Ground-state energy of a 4:1:2 mixture of vortices with Z = 3, 12 and 20 in 2 dimensions

Classical vortices of the species P, Q and R, with charges Z = 3, 12 and 20, fill a plane in the proportions 4:1:2. The pair energy is −Z_i Z_j ln r. A rigid background of charge density −1 neutralizes them, so a formula unit takes the area 64. Bound E₀, the infimum of the energy per formula unit P₄QR₂ over all periodic arrangements, with any cell.

Bounds are rounded outwards (lower ones down, upper ones up). Gaps and other differences come from the printed bounds.

Spread each charge over a disc of radius a. That can only lower the repulsions, and the smeared system's field energy is nonnegative. Undoing the self-energy and the change in the background's attraction leaves (Z²/2)(ln a − 1/4) − πZa²/4 per particle (Onsager, Lieb and Narnhofer). With one radius for all, the best area is ΣZ²/ΣZ = 980/64, so a = 2.208 and E₀ ≥ 20.5 (bounds use the unrounded a). It's better to let each cover just the background that it neutralizes, which gives Z²(½ ln a − 3/8):
species | a | bound per particle | number
P | 0.97721 | −3.4788 | 4
Q | 1.9544 | −5.7537 | 1
R | 2.5231 | 35.1002 | 2
The sum is E₀ ≥ 50.531.

Neutral crystals can coexist as thick slabs, and their energies add. The table gives Ewald energies per particle. It has the pure crystals and the best compounds tried (overall or for this composition), whose free parameters are tuned within a range.
formula | structure type | if unmixed | change | value, at most
P | triangular | – | – | −3.47315
Q | triangular | – | – | −5.66381
R | triangular | – | – | 35.34975
PQ | checkerboard | −4.56848 | −0.0063 | −4.57474
PR | checkerboard | 15.93830 | −0.035 | 15.90295
PR₂ | snub square | 22.40878 | −0.023 | 22.38575
PR₂ | double rows (b/a = 3.73) | 22.40878 | −0.022 | 22.38648
P₂Q | double rows (b/a = 2.6) | −4.20337 | −0.0029 | −4.20625
P₆R | triangles in triangles | 2.07298 | −0.020 | 2.05261
The lowest combination with the right composition is Q + (8/5) PR + (2/5) P₆R, with E ≤ 50.973. Here PR is p4mm with a = 4.796, P at (0, 0), R at (1/2, 1/2). Here P₆R is p6mm with a = 6.624, R at (0, 0), P at (0.425, 0.85). This state is 0.442 above the better smearing bound. Overlaps account (from unrounded values) for 2.1% (P–P), 0.9% (P–R), 2.6% (Q–Q) and 8.7% (R–R), and field energy for the rest.

More generally, replace each pair energy by a smooth h_ij(r) that is no larger. If the matrix of Fourier transforms ĥ_ij(k) is positive semidefinite, the sum of h over all pairs and self-pairs is a sum of squares over k, so keeping k = 0 alone gives E₀ ≥ [Σ n_i n_j ∫(h_ij − v_ij)/64 − Σ n_i h_ii(0)]/2, where n = 4, 1, 2 and v_ij is the true pair energy. A semidefinite program takes h_ij as a Gaussian-smoothed pair energy plus a polynomial in r² times a Gaussian, and interval arithmetic verifies it. Its dual is the relaxed optimum, a set of neighbour shells (uncertified, and counted only above 0.02 neighbours) that no crystal need have. The uniform discs aren't among these functions, which is why a low degree can do worse. The table has the nearest shell of the pairs with R. Gaps are relative to ΣZ² = 980, the coupling of a formula unit.
method | R around P | R around Q | R around R | lower bound | gap | seconds (per Gaussian width)
one radius | – | – | – | 20.5 | 3.1% | –
own radii | – | – | – | 50.531 | 0.045% | –
degree 3 | – | – | – | 47.68 | 0.34% | 0.6
degree 7 | 2.55 at 3.39 | 2.15 at 4.38 | 3.33 at 4.95 | 50.420 | 0.056% | 1.5
degree 15 | 2.26 at 3.36 | 2.32 at 4.32 | 3.01 at 4.89 | 50.756 | 0.022% | 2.6
degree 25 | 2.29 at 3.36 | 1.41 at 4.32 | 3.36 at 4.89 | 50.762 | 0.022% | 5.5
So 50.762 ≤ E₀ ≤ 50.973. For comparison, Q has 6 Q around Q at 3.72; PR has 4 P around P at 4.80, 4 R around P at 3.39 and 4 R around R at 4.80; P₆R has 1 P around P at 1.72, 2 R around P at 3.42 and 6 R around R at 6.62.

Do the species mix? For one species with Z = 1 at density 1, the same method proves an energy ε of at least −0.66055872 per particle. By scaling, a fully separated state, whatever its crystals, has E ≥ Σ n Z²(ε + ¼ ln Z) ≥ 51.143, and the pure crystals above give E ≤ 51.144. The combination above is lower, so mixing saves between 0.17 and 0.382 per formula unit.